Zero-point energy of ³⁹K¹²C from local energies

The ⁴Σ⁻ state of ³⁹K¹²C, not rotating and with electron spin ignored, is modelled in cm⁻¹ on the whole line by

H = −2.646 d²/dx² + V, V = 11150y² + 400y³ + 200y⁴, y = 1 − e⁻ˣ < 1.

Here x = 1.2(r − 2.567) for a bond length r in Å, and the reduced mass 9.1745 u gives the kinetic coefficient K = 2.646. V was fitted to B3LYP/def2-TZVPP energies from 2.21 to 3.19 Å (rms error 1 cm⁻¹ about its unrounded minimum) and made to keep a single well outside that range; the rounded numbers define H.

Enclose the lowest eigenvalue E₀, and test the spectroscopic formulas for ³⁹K¹²C against it. All claims are about this model, not about experiment.

Bounds, including any figure marked "at least", are rounded outwards (lower ones down, upper ones up). Slacks and percentages come from the printed numbers.

Expanding, V = 11150(x² − 0.9641x³ + 0.5475x⁴ + …). Perturbation theory then gives levels Y₀₀ + ωₑ(v + ½) − ωₑxₑ(v + ½)², with ωₑ = 2√(2.646·11150) = 343.528165, ωₑxₑ = 2.438807 and Dunham's constant Y₀₀ = 0.005188.

A Morse curve D(y − η)² has levels (2v + 1)√(KD)(1 − η) − K(v + ½)². With D = 10956 and η = −0.00028, V minus that curve is about −0.000859 − 6.135y + 194y² + 400y³ + 200y⁴, which is at least −0.048 (lowest at y = 0.015). So

E₀ ≥ √(2.646·10956)·1.00028 − 2.646/4 − 0.048 ≥ 169.60.

For A = d/dx + W(y), H = K A†A + U with U = V − KW² + K(1 − y)dW/dy, so E₀ ≥ min U. A linear W repeats the Morse comparison. A term wy² in W would cancel the 400y³ at w ≈ 1.16, and keeps U bounded below for |w| < √(200/2.646) = 8.69. Take

W = −0.48207 + 64.914y + 1.163y²,
U ≈ 171.1475 − 0.004805y − 2.975y² + 0.4806y³ + 196.4y⁴.

U has minima 171.1364 at y = −0.088 and 171.1362 at y = 0.087, so E₀ ≥ 171.136. That removes 98% of the Morse bound's slack. It is still 0.023 under the best upper bound below, 171.1594192. In an uncertified grid solution the discarded K⟨A†A⟩ accounts for under 10⁻⁵ cm⁻¹, and the rest is the mean of U above the bound.

From above, take φ = exp(−64.53x − 65e⁻ˣ). Integrating by parts, 130⟨yⁿ⁺¹⟩ = (0.94 − n)⟨yⁿ⟩ + n⟨yⁿ⁻¹⟩, so ⟨y⟩ = 0.007231, ⟨y²⟩ = 0.0076889704, ⟨y³⟩ = 4.8548×10⁻⁵ and ⟨y⁴⟩ = 0.00017667. The kinetic energy is 2.646·64.53/2, and

E₀ ≤ ⟨H⟩ ≈ 85.373190 + 85.732020 + 0.019419 + 0.035334, at most 171.15997.

The local energy Hφ/φ ≈ 171.405 − 10.32y − 29.35y² + 400y³ + 200y⁴ has variance σ² = 0.52797. Also V ≥ 10960(y + 0.0007)² − 1, which puts E₁ above 504.2. Temple's inequality, E₀ ≥ ⟨H⟩ − σ²/(E₁ − ⟨H⟩), then lowers ⟨H⟩ by 0.52797/(504.2 − 171.15997) ≈ 0.001585, to E₀ ≥ 171.15837.

Now multiply φ by a polynomial F(y). Any positive ψ gives Barta's bound E₀ ≥ min Hψ/ψ, which is the factorization with W = −ψ′/ψ; a linear program chooses F for it. Temple's bound uses the F of lowest energy (Ritz's). Each slack is the distance below 171.1594192, relative to the anharmonic shift |E₀ − ωₑ/2| = 0.605.

degree ≤ | Barta | slack | Temple | slack | Ritz (upper) | time
0 | −218.33 | 64400% | 171.15837 | 0.17% | 171.15997 | 200 ms
2 | 170.32 | 139% | 171.15871 | 0.12% | 171.15978 | 400 ms
4 | 171.093 | 11% | 171.1594166 | 0.00043% | 171.1594198 | 400 ms
6 | 171.1579 | 0.25% | 171.1594191 | 1.7×10⁻⁵% | 171.1594192 | 700 ms
8 | 171.159334 | 0.014% | 171.1594191 | 1.7×10⁻⁵% | 171.1594192 | 1.2 s

Barta's certificate for degree ≤ 6 is F = 1 + 0.0122196y + 0.047117y² − 0.3535y³ − 0.413y⁴ − 0.313y⁵ + 0.021y⁶. Its local energy dips to 171.15802 at y = −0.184, 171.15798 at y = −0.021 and 171.15799 at y = 0.128, while φ has an rms width of 0.087 in y. Sturm's theorem shows that neither F nor (H − 171.1579)(Fφ)/φ has a root with y ≤ 1.

Barta's bound passes Temple's for φ alone at degree 8. For ³⁹K¹²C the best enclosure is 171.1594191 ≤ E₀ ≤ 171.1594192 cm⁻¹. Hence ωₑ/2 = 171.764 is too high by at least 0.60, ωₑ/2 − ωₑxₑ/4 = 171.15438 is too low by at least 0.0050 and ωₑ/2 − ωₑxₑ/4 + Y₀₀ = 171.159569 is too high by at least 0.00014.

Gaps and ratios use the printed bounds unless stated. Intermediate decimals and uncertified values are each rounded from full precision. The final lower bound is the table's at degree 6, and the worked certificates are lower rungs.